Free energy of the Ising ferromagnet on the square lattice with two types of bond

The infinite square lattice has sites A, B, C and D in each cell (x,y). With a bare letter meaning cell 0, the bonds of type 1 are the translates of A–B, A–B(−1,0), A–C and A–C(0,−1); those of type 2 are the translates of B–D, B–D(0,−1), C–D and C–D(−1,0). Each site has a spin + or −, and δᵢⱼ is 1 for equal spins and 0 otherwise. The Boltzmann weight has a factor 3^δᵢⱼ for each bond of type 1 and (8/7)^δᵢⱼ for each bond of type 2. Up to a shift of the energy's zero, that is H = −ΣJσᵢσⱼ with βJ₁ = 0.549 and βJ₂ = 0.067. Z sums these weights on a box of N sites with free boundaries. Bound p = lim (ln Z)/N, which is −βf per site.

Bounds are rounded outwards (lower ones down, upper ones up). Gaps and percentages come from the printed numbers.

Give the states +, − independent probabilities (24/25, 1/25) on A; (8/9, 1/9) on B and C; (3/5, 2/5) on D. By Gibbs–Bogoliubov, p is at least any state's entropy plus its mean log weight, here 0.38466 + 0.85778 ln 3 + (26/45) ln(8/7), so p ≥ 1.4041.

Order the sites by y, then x, then letter, and write the weight as a product of one factor W per site, which depends on that site and on a few earlier ones, its shield. Summing over the last site turns its W into a number R(shield), and so on backwards, so each site multiplies Z by between min R and max R. Moving a positive factor from some sites in one W to their translates in another leaves p unchanged, and can make R more even. Each site is numbered 0, and its shield 1, 2, … is the first k of its list.
A: B(−1,0), C(0,−1), C(1,−1), D(−1,0), D(0,−1), C(−1,0), C(2,−1), D(1,−1), C(−2,0), C(3,−1)
B: A, D(0,−1), C(1,−1), C(2,−1), D(1,−1), C(3,−1), D(2,−1), D(−1,0), C(−1,0), C(4,−1)
C: A, D(−1,0), C(−1,0), B, C(1,−1), C(−2,0), D(−2,0), C(2,−1), C(−3,0), D(1,−1)
D: C, B, C(1,−1), C(2,−1), C(−1,0), D(−1,0), D(1,−1), C(3,−1), C(−2,0), D(2,−1)
Shield states are listed up to reversing all spins.

With nothing moved, only the sites that interact with site 0 matter.
A: W = 3^(δ₀₁ + δ₀₂), so R(++) = 9 + 1 = 10, R(+−) = 2×3 = 6.
B: W = 3^δ₀₁ · (8/7)^δ₀₂, so R(++) = 24/7 + 1 = 31/7, R(+−) = 3 + 8/7 = 29/7.
C: W = 3^δ₀₁ · (8/7)^δ₀₂, so R(++) = 24/7 + 1 = 31/7, R(+−) = 3 + 8/7 = 29/7.
D: W = (8/7)^(δ₀₁ + δ₀₂), so R(++) = 64/49 + 1 = 113/49, R(+−) = 2×8/7 = 16/7.
Hence 6 × 29/7 × 29/7 × 16/7 ≤ e^(4p) ≤ 10 × 31/7 × 31/7 × 113/49, and 1.365 ≤ p ≤ 1.529.

At k = 3, move factors from 1,2 of A to 0,3 of B and 1,3 of B to 0,3 of A.
A: W = 3^(δ₀₁ + δ₀₂) · (2/3)^δ₁₂ · (6/5)^δ₀₃, so R(+++) = 36/5 + 2/3 = 118/15, R(++−) = 6 + 4/5 = 34/5, R(+−+) = R(+−−) = 18/5 + 3 = 33/5.
B: W = 3^δ₀₁ · (8/7)^δ₀₂ · (3/2)^δ₀₃ · (5/6)^δ₁₃, so R(+++) = 30/7 + 5/6 = 215/42, R(++−) = 24/7 + 3/2 = 69/14, R(+−+) = 15/4 + 20/21 = 395/84, R(+−−) = 3 + 12/7 = 33/7.
C: W = 3^δ₀₁ · (8/7)^δ₀₂, so R(+++) = R(++−) = 24/7 + 1 = 31/7, R(+−+) = R(+−−) = 3 + 8/7 = 29/7.
D: W = (8/7)^(δ₀₁ + δ₀₂), so R(+++) = R(++−) = 64/49 + 1 = 113/49, R(+−+) = R(+−−) = 2×8/7 = 16/7.
Hence 33/5 × 395/84 × 29/7 × 16/7 ≤ e^(4p) ≤ 118/15 × 215/42 × 31/7 × 113/49, and 1.420 ≤ p ≤ 1.505.

At k = 4, move factors from 1,2 of A to 0,3 of B; 1,3 of A to 0,4 of B; 2,3 of A to 3,0 of C; 1,4 of A to 2,0 of D; 2,4 of A to 3,0 of D; 1,3 of B to 0,3 of A; 2,3 of B to 2,0 of C and 1,2 of C to 0,4 of A.
A: W = 3^(δ₀₁ + δ₀₂) · (20/33)^δ₁₂ · (10/11)^(δ₁₃ + δ₂₃) · (28/29)^(δ₁₄ + δ₂₄) · (23/18)^δ₀₃ · (13/12)^δ₀₄, so R(++++) = 5.817 + 0.467 = 6.284, R(+++−) = 5.760 + 0.543 = 6.303, R(++−+) = 5.509 + 0.722 = 6.231, R(++−−) = 5.4545 + 0.8389 ≈ 6.293, R(+−++) = R(+−−−) = 3.645 + 2.633 = 6.278, R(+−+−) = R(+−−+) = 3.3647 + 2.8527 ≈ 6.217.
B: W = 3^δ₀₁ · (8/7)^δ₀₂ · (33/20)^δ₀₃ · (11/10)^δ₀₄ · (18/23)^δ₁₃ · (23/24)^δ₂₃, so R(++++) = 5.417, R(+++−) = 5.068, R(++−+) = 3.771 + 1.650 = 5.421, R(++−−) = 5.244, R(+−++) = 5.156, R(+−+−) = 3.874 + 0.984 = 4.858, R(+−−+) = 4.970, R(+−−−) = 4.863.
C: W = 3^δ₀₁ · (8/7)^δ₀₂ · (11/10)^δ₀₃ · (24/23)^δ₀₂ · (12/13)^δ₁₂, so R(++++) = R(+++−) = 3.633 + 0.923 = 4.556, R(++−+) = R(++−−) = 3.3024 + 1.0154 ≈ 4.318, R(+−++) = R(+−+−) = 3.300 + 1.193 = 4.493, R(+−−+) = R(+−−−) = 3.000 + 1.312 = 4.312.
D: W = (8/7)^(δ₀₁ + δ₀₂) · (29/28)^(δ₀₂ + δ₀₃), so R(++++) = R(+++−) = 1.401 + 1 = 2.401, R(++−+) = R(++−−) = 1.35277 + 1.03571 ≈ 2.388, R(+−++) = R(+−+−) = 2×1.1837 ≈ 2.367, R(+−−+) = R(+−−−) = 1.143 + 1.226 = 2.369.
Hence, rounding outwards, 6.217 × 4.857 × 4.311 × 2.367 ≤ e^(4p) ≤ 6.303 × 5.422 × 4.556 × 2.402, and 1.432 ≤ p ≤ 1.482.

Next, arbitrary moved factors are optimized for each side separately, the lower one by a local search. The upper bound is then the Markov entropy decomposition, which replaces the entropy per site by that of a site given its shield. Gaps are relative to Δ = p − 1.3092, the gain over uniformly random states, which is 0.149 at the midpoint of the best bounds.
k | shield states | p ≥ | p ≤ | gap/Δ | time
2 | 8 | 1.425 | 1.529 | 70% | 0.2 s
3 | 16 | 1.436 | 1.484 | 32% | 0.2 s
4 | 32 | 1.443 | 1.475 | 21% | 0.3 s
5 | 64 | 1.446 | 1.471 | 17% | 0.4 s
6 | 128 | 1.450 | 1.465 | 10% | 0.4 s
7 | 256 | 1.4536 | 1.4621 | 5.7% | 0.6 s
8 | 512 | 1.4549 | 1.4610 | 4.1% | 2 s
9 | 1,024 | 1.4559 | 1.4600 | 2.8% | 7 s
10 | 2,048 | 1.4566 | 1.4593 | 1.8% | 22 s

The Bethe approximation, 1.4553, lies 0.87% of Δ below the best lower bound. At k = 8, the upper bound is 1.529 with nothing moved, no better with one-site factors, 1.4620 with pairs, no better with triples and 1.4610 with four-site factors, as with all factors.

The local distribution that attains the k = 10 upper bound has, uncertified, ⟨δᵢⱼ⟩ = 0.767 on type 1 and ⟨δᵢⱼ⟩ = 0.563 on type 2, against 0.858 and 0.578 in the product state. With the weight (8/7)^(δᵢⱼ) changed to w^(δᵢⱼ), w = 20/21 gives p ≤ 1.3645 and w = 48/35 gives p ≤ 1.5694. As p is convex in ln w, with slope ⟨δᵢⱼ⟩ on type 2, chords to p ≥ 1.4566 prove 0.50 ≤ ⟨δᵢⱼ⟩ ≤ 0.62, averaged over bonds of type 2.